Handy–Bessis bounds for the potential 3/r + r (four dimensions, ℓ = 3)

A particle in four dimensions has H = ½p² + V(r), with V = 3/r + r and ħ = m = 1. Its angular momentum is ℓ = 3. Bound the lowest level of this sector, E₀.

Bounds, including derived ones, are rounded outwards (lower ones down, upper ones up). Widths and widening factors come from the printed numbers.

The reduced radial function u obeys −0.5u″ + Uu = Eu, with U = 7.875r⁻² + 3r⁻¹ + r, and vanishes at the origin like r^(9/2). The lowest state has no node, so μₜ = ∫rᵗ Gu dr, with G = r^(9/2), are the moments of a positive measure. For a test function Gh, (H − E)Gh = GR with
  R = −0.5h″ − 4.5r⁻¹h′ + (r + 3r⁻¹ − E)h.
At E = E₀, ∫GRu dr = 0. Taking h = rᵗ gives
  μₜ₊₁ − Eμₜ + 3μₜ₋₁ − 0.5t(t + 8)μₜ₋₂ = 0
With μ₀ = 1, in terms of E and μ₁,
  μ₋₁ = (E − μ₁)/3
  μ₂ = −3 + 1.5E − 1.5μ₁ + Eμ₁
  μ₃ = 10 − 3E + 1.5E² − 3μ₁ − 1.5Eμ₁ + E²μ₁
  μ₄ = 9 + 5.5E − 3E² + 1.5E³ + 21μ₁ − 6Eμ₁ − 1.5E²μ₁ + E³μ₁
  μ₅ = −102 + 54E + E² − 3E³ + 1.5E⁴ − 27μ₁ + 49.5Eμ₁ − 9E²μ₁ − 1.5E³μ₁ + E⁴μ₁

Their Hankel matrix must be positive, also when weighted by r⁻¹. For instance,
  μ₂ − μ₁² = −3 + 1.5E − 1.5μ₁ + Eμ₁ − μ₁² ≥ 0
  μ₁μ₃ − μ₂² = −9 + 9E − 2.25E² + μ₁ + 7.5Eμ₁ − 1.5E²μ₁ − 5.25μ₁² + 1.5Eμ₁² ≥ 0
Where that fails, some h has R > 0, which the integral above forbids at E₀. At E = 5.2,
  h = r⁵ + 1000r⁴ − 23000r³ + 199000r² − 772000r + 1137000
  h′ = 5r⁴ + 4000r³ − 69000r² + 398000r − 772000
  h″ = 20r³ + 12000r² − 138000r + 398000
  R = r⁶ + 994.8r⁵ − 28197r⁴ + 321567.5r³ − 1899800r² + 6127900r − 10218400 + 6885000r⁻¹
R is positive for r > 0, with minimum 180 at r ≈ 4.80. As h > 0 too, the local energy E + R/h exceeds E, and E₀ > 5.2 (Barta).
At E = 5.7,
  h = r⁷ + 500r⁶ − 17000r⁵ + 224000r⁴ − 1450000r³ + 4550000r² − 5010000r − 2240000
  h′ = 7r⁶ + 3000r⁵ − 85000r⁴ + 896000r³ − 4350000r² + 9100000r − 5010000
  h″ = 42r⁵ + 15000r⁴ − 340000r³ + 2688000r² − 8700000r + 9100000
  R = r⁸ + 494.3r⁷ − 19847r⁶ + 322347.5r⁵ − 2798800r⁴ + 14039500r³ − 40671000r² + 63892000r − 47762000 + 15825000r⁻¹
R is positive for r > 0, with minimum 2100 at r ≈ 4.37. Here h changes sign at r ≈ 5.34. Kept only where h < 0, so that hR < 0, the test function is a trial state of energy below E, so E₀ < 5.7.
The table has the best bounds found as more moments are used, each with an exactly checked h. Diagonalization guides the search for E. The interval's width is relative to the first excitation energy in this sector, E₁ − E₀ ≈ 0.886.

moments up to | matrix size | E₀ | width | seconds
r² | 2 | ≥ 3.45 | — | 0.02
r⁴ | 3 | ≥ 4.72 | — | 0.03
r⁶ | 4 | [5.22, 7.51] | 2.6 | 0.05
r⁸ | 5 | [5.311, 5.60] | 0.33 | 0.05
r¹⁰ | 6 | [5.321, 5.364] | 0.049 | 0.05
r¹² | 7 | [5.340, 5.3537] | 0.015 | 0.06
r¹⁴ | 8 | [5.3505, 5.3532] | 0.0030 | 0.08
r¹⁶ | 9 | [5.35103, 5.3517] | 7.6×10⁻⁴ | 0.09
r²⁰ | 11 | [5.351124, 5.3511483] | 2.7×10⁻⁵ | 0.1
r²⁴ | 13 | [5.35114345, 5.3511443] | 9.6×10⁻⁷ | 0.2
r²⁸ | 15 | [5.351143622, 5.351143648] | 2.9×10⁻⁸ | 0.3

With moments up to r¹⁰: leaving out the matrix weighted by r⁻¹ widens the interval to [5.321, 5.41], by a factor of 2.1. Any positive factor may multiply both the measure and the test function, which changes the recursion. With moments up to r¹⁰, and factors scaled to the diagonalized state's size:

factor | E₀ | width
exp(−0.6r) | [5.3483, 5.358] | 0.011
exp(−1.6r) | [5.3502, 5.3517] | 0.0017
exp(−4r) | [5.3500, 5.361] | 0.012

With the factor exp(−1.6r),
  R = −0.5h″ + (1.6 − 4.5r⁻¹)h′ + (r − 1.28 + 10.2r⁻¹ − E)h
  μₜ₊₁ − [1.28 + E]μₜ + 0.2(8t + 51)μₜ₋₁ − 0.5t(t + 8)μₜ₋₂ = 0
At E = 5.33,
  h = r⁵ + 40r⁴ − 660r³ + 2900r² − 3600r + 2220
  h′ = 5r⁴ + 160r³ − 1980r² + 5800r − 3600
  h″ = 20r³ + 480r² − 3960r + 5800
  R = r⁶ + 33.39r⁵ − 906.2r⁴ + 7894.1r³ − 33629r² + 75766r − 86154.2 + 38844r⁻¹
R is positive for r > 0, with minimum 4.2 at r ≈ 3.21. Also h > 0, so E₀ > 5.33.
At E = 5.356,
  h = r⁷ + 400r⁶ − 8200r⁵ + 60000r⁴ − 186800r³ + 243000r² − 246000r + 59000
  h′ = 7r⁶ + 2400r⁵ − 41000r⁴ + 240000r³ − 560400r² + 486000r − 246000
  h″ = 42r⁵ + 12000r⁴ − 164000r³ + 720000r² − 1120800r + 486000
  R = r⁸ + 393.364r⁷ − 10833r⁶ + 122282.7r⁵ − 751000r⁴ + 2745104.8r³ − 6100548r² + 8029856r − 5724324 + 1708800r⁻¹
R is positive for r > 0, with minimum 110 at r ≈ 3.91. Here h changes sign at r ≈ 0.317 and 6.35, so E₀ < 5.356.

moments up to | E₀ with this factor | width | seconds
r² | ≥ 5.14 | — | 0.02
r⁴ | [5.16, 5.46] | 0.34 | 0.04
r⁶ | [5.336, 5.41] | 0.084 | 0.04
r⁸ | [5.345, 5.3543] | 0.010 | 0.05
r¹⁰ | [5.3502, 5.3517] | 0.0017 | 0.05
r¹² | [5.351108, 5.35137] | 3.0×10⁻⁴ | 0.06
r¹⁴ | [5.351109, 5.351151] | 4.7×10⁻⁵ | 0.07
r¹⁶ | [5.3511425, 5.3511471] | 5.2×10⁻⁶ | 0.1
r²⁰ | [5.35114357, 5.351143651] | 9.1×10⁻⁸ | 0.1

Together, these bounds put E₀ in [5.351143622, 5.351143648].

Perturbation theory about the Coulomb potential −7.2/r, whose lowest state is r^(9/2) exp(−1.6r), multiplies that state by 1 + h₁ + h₂ + …, with
  h₁ = (544r − 75r²)/240
  h₂ = (17222779r² − 4922400r³ + 360000r⁴)/7372800
Its partial sums, of the terms as rounded, compare with the best bounds on E₀ as follows.

order | energy term | sum | (sum − nearer bound)/(E₁ − E₀)
0 and 1 | 3283/600 ≈ 5.472 | 5.472 | 0.14
2 | ≈ −0.240 | 5.232 | −0.13
3 | ≈ 0.273 | 5.505 | 0.17
4 | ≈ −0.451 | 5.054 | −0.34
5 | ≈ 1.256 | 6.310 | 1.1
6 | ≈ −5.207 | 1.103 | −4.8

Let E* be the lowest level for ℓ = 4. With test functions r^(11/2) exp(−1.6r) h,
  R = −0.5h″ + (1.6 − 5.5r⁻¹)h′ + (r − 1.28 + 11.8r⁻¹ − E)h
  μₜ₊₁ − [1.28 + E]μₜ + 0.2(8t + 59)μₜ₋₁ − 0.5t(t + 10)μₜ₋₂ = 0
  μ₋₁ = (32 + 25E − 25μ₁)/295
  μ₂ = (−37770 + 1375E + 2401μ₁ + 2950Eμ₁)/2950
  μ₃ = (−323640 − 900250E + 34375E² − 1029418μ₁ + 154425Eμ₁ + 73750E²μ₁)/73750
At E = 5.78,
  h = r⁵ + 1000r⁴ − 13700r³ + 59000r² − 80400r + 53000
  h′ = 5r⁴ + 4000r³ − 41100r² + 118000r − 80400
  h″ = 20r³ + 12000r² − 82200r + 118000
  R = r⁶ + 992.94r⁵ − 20740.2r⁴ + 173884.5r³ − 752360r² + 1772774r − 2159540 + 1067600r⁻¹
R is positive for r > 0, with minimum 67 at r ≈ 3.36. Also h > 0, so E* > 5.78.
At E = 5.86,
  h = r⁵ − 26r⁴ + 230r³ − 700r² + 150r + 500
  h′ = 5r⁴ − 104r³ + 690r² − 1400r + 150
  h″ = 20r³ − 312r² + 1380r − 1400
  R = r⁶ − 33.14r⁵ + 435.44r⁴ − 2852.9r³ + 9694r² − 15556r + 6840 + 5075r⁻¹
R is positive for r > 0, with minimum 5.1 at r ≈ 4.64. Here h changes sign at r ≈ 1.23 and 6.07, so E* < 5.86.
Moments up to r²⁰ put E* in [5.80363126, 5.803631375], and E* − E₀ in [0.452487612, 0.452487753].